First hole band in a continuum model of twisted bilayer MoSe₂ at 4.5°, with a 40 meV bias

Take a moiré period of 4.2 nm and a mass of 0.6 mₑ, rounded so that a wave p = (h, j), in reciprocal vectors 60° apart, costs 189|p|² = 189(h² + hj + j²) meV. Summing over g = (1, 0), (−1, 1), (0, −1), and with illustrative couplings, one valley's holes see −22 Σ cos(g·r + 90°) + 20 in layer 1 and −22 Σ cos(g·r − 90°) − 20 in layer 2. Tunnelling out of layer 2 multiplies by −13 Σ exp(iq·r), over q = (−1/3, −1/3), (2/3, −1/3), (−1/3, 2/3). Bloch vector k has p = k + G + K in layer 1 and k + G − K in layer 2, with K = (1/3, 1/3). G is any reciprocal vector. With bands E₁(k) ≤ E₂(k) ≤ …, bound the first one's width W and the gap Δ = min E₂ − max E₁, and test whether the band is topological.

Bounds not marked as approximate are rounded outwards (lower ones down, upper ones up), scaled squared distances up and margins down. Percentages and bounds on W and Δ come from the printed numbers.

The potential is at least −77.2 and the tunnelling at most 39 in norm, so H ≥ 189|p|² − 116.2. Using that on the waves beyond a cutoff, in the Schur complement, gives a lower matrix to set against Ritz's. At Γ and ±K, combine each wave with its turns by 120°, which takes (1, 0) to (−1, 1), and by 240°, weighted by 1, ωᵐ and ω²ᵐ, with ω = exp(2πi/3). H conserves this rotation index m, and the waves with |p|² ≤ 1/3 give these small matrices:

k | m | layer: diagonal entry | size of coupling | lowest level ≤ | with more waves
Γ | 0 | 1: 63 + 20 − 22 cos 90° = 83; 2: 63 − 20 − 22 cos 90° = 43 | 26 | 30.2 | [28.9, 29.0]
Γ | 1 | 1: 63 + 20 − 22 cos 210° ≈ 102.05; 2: 63 − 20 − 22 cos 210° ≈ 62.05 | 13 | 58.2 | [53.3, 53.4]
Γ | 2 | 1: 63 + 20 − 22 cos 330° ≈ 63.95; 2: 63 − 20 − 22 cos 330° ≈ 23.95 | 13 | 20.1 | [18.1, 18.2]
K | 0 | 1: 63 + 20 − 22 cos 90° = 83; 2: −20 | 13√3 | −24.7 | [−28.3, −28.2]
K | 1 | 1: 63 + 20 − 22 cos 330° ≈ 63.95 | – | 64.0 | [58.9, 59.0]
K | 2 | 1: 63 + 20 − 22 cos 210° ≈ 102.05 | – | 102.1 | [93.6, 93.7]
−K | 0 | 1: 20; 2: 63 − 20 − 22 cos 90° = 43 | 13√3 | 6.3 | [3.2, 3.3]
−K | 1 | 2: 63 − 20 − 22 cos 330° ≈ 23.95 | – | 24.0 | [20.0, 20.1]
−K | 2 | 2: 63 − 20 − 22 cos 210° ≈ 62.05 | – | 62.1 | [56.7, 56.8]

In the whole zone |k| ≤ 1/√3, and one lower matrix serves for all levels below 60 if the omitted waves lie higher:

waves | omitted waves at least | upper − lower for E₁ and E₂ at the corners
24 | 189(√(13/3) − 1/√3)² − 116.2 ≈ 312 | up to about 0.35
42 | 189(√(19/3) − 1/√3)² − 116.2 ≈ 595 | up to about 0.0029

The rotations and a mirror with complex conjugation leave 1/6 of the zone, a triangle with corners Γ = (0, 0), K′ = (2/3, −1/3) and K = (1/3, 1/3) (K′ is equivalent to −K). Cut it into cells, and let μ ≤ E₁ be the lower matrix's least eigenvalue. For any point c, μ − 189|k − c|² is concave in k, so its least value at the corners bounds the whole cell. With rounded entries, four triangles give E₁ ≥ −29.5:

corners | μ there | c | 189 × squared distance to c | least difference
Γ, (1/3, −1/6), (1/6, 1/6) | 18.1, 4.7, −13.9 | (1/6, 1/6) | 15.8, 15.8, 0 | −13.9
(1/6, 1/6), (1/3, −1/6), K | −13.9, 4.7, −28.3 | (0.33, 0.26) | 9.6, 34.2, 1.1 | −29.5
(1/3, −1/6), (1/2, 0), K | 4.7, −14.6, −28.3 | (0.33, 0.26) | 34.2, 9.9, 1.1 | −29.5
(1/3, −1/6), K′, (1/2, 0) | 4.7, 3.2, −14.6 | (1/2, 0) | 15.8, 15.8, 0 | −14.6

From above, freeze each cell's lowest state at its centre. Its energy is convex in k, so the corners prove E₁ ≤ 25.3:

corners | frozen state's energy there
Γ, (1/6, −1/12), (1/6, 1/6) | 25.3, 15.0, −10.1
(1/6, −1/12), (1/3, −1/6), (1/6, 1/6) | 14.6, 10.4, −9.6
(1/6, 1/6), (1/3, −1/6), K | −13.6, 15.3, −26.7
(1/3, −1/6), K′, K | 12.0, 24.0, −20.5

E₂ is bounded from below like E₁, after adding to the lower matrix a large multiple of the projector on the centre's lowest state, which has rank one. Conversely, E₁ ≤ −28.262 at K, E₁ ≥ 18.192 at Γ and E₂ ≤ 18.352 at about (0.484, −0.242), found by the bisection below, so Δ ≤ 0.160 and W ≥ 46.454. The slack is the distance to that, as a share of it. Now bisect the worst cell repeatedly, each half keeping its parent's bound if that is better. Here the corner values and distances aren't rounded.

triangles, at most | min E₁ ≥ | max E₁ ≤ | min E₂ ≥ | W ≤ | slack | time
4 | −29.4 | 25.3 | 13.4 | 54.7 | 18% | 0.1 s
16 | −28.265 | 18.215 | 15.880 | 46.480 | 0.056% | 0.4 s
64 | −28.265 | 18.215 | 18.208 | 46.480 | 0.056% | 0.96 s
256 | −28.265 | 18.215 | 18.350 | 46.480 | 0.056% | 3.3 s

So 46.454 ≤ W ≤ 46.480 and 0.135 ≤ Δ ≤ 0.160 meV. The band is isolated, with Δ/W ≥ 0.0029, and has m = 2, 0 and 0 at Γ, K and −K. Up to sign, their sum is the Chern number modulo 3, so it isn't zero.

As the tunnelling varies from its 13 meV, these are the lowest state's m and the least margin by which it lies below the next:

tunnelling | Γ | K | −K
2 | 2, by 20 | 0, by 85 | 0, by 5.7
5 | 2, by 18 | 0, by 85 | 0, by 7.6
12 | 2, by 11 | 0, by 86 | 0, by 15
30 | 0, by 10 | 0, by 94 | 0, by 39

So bands 1 and 2 touch at Γ between 12 and 30.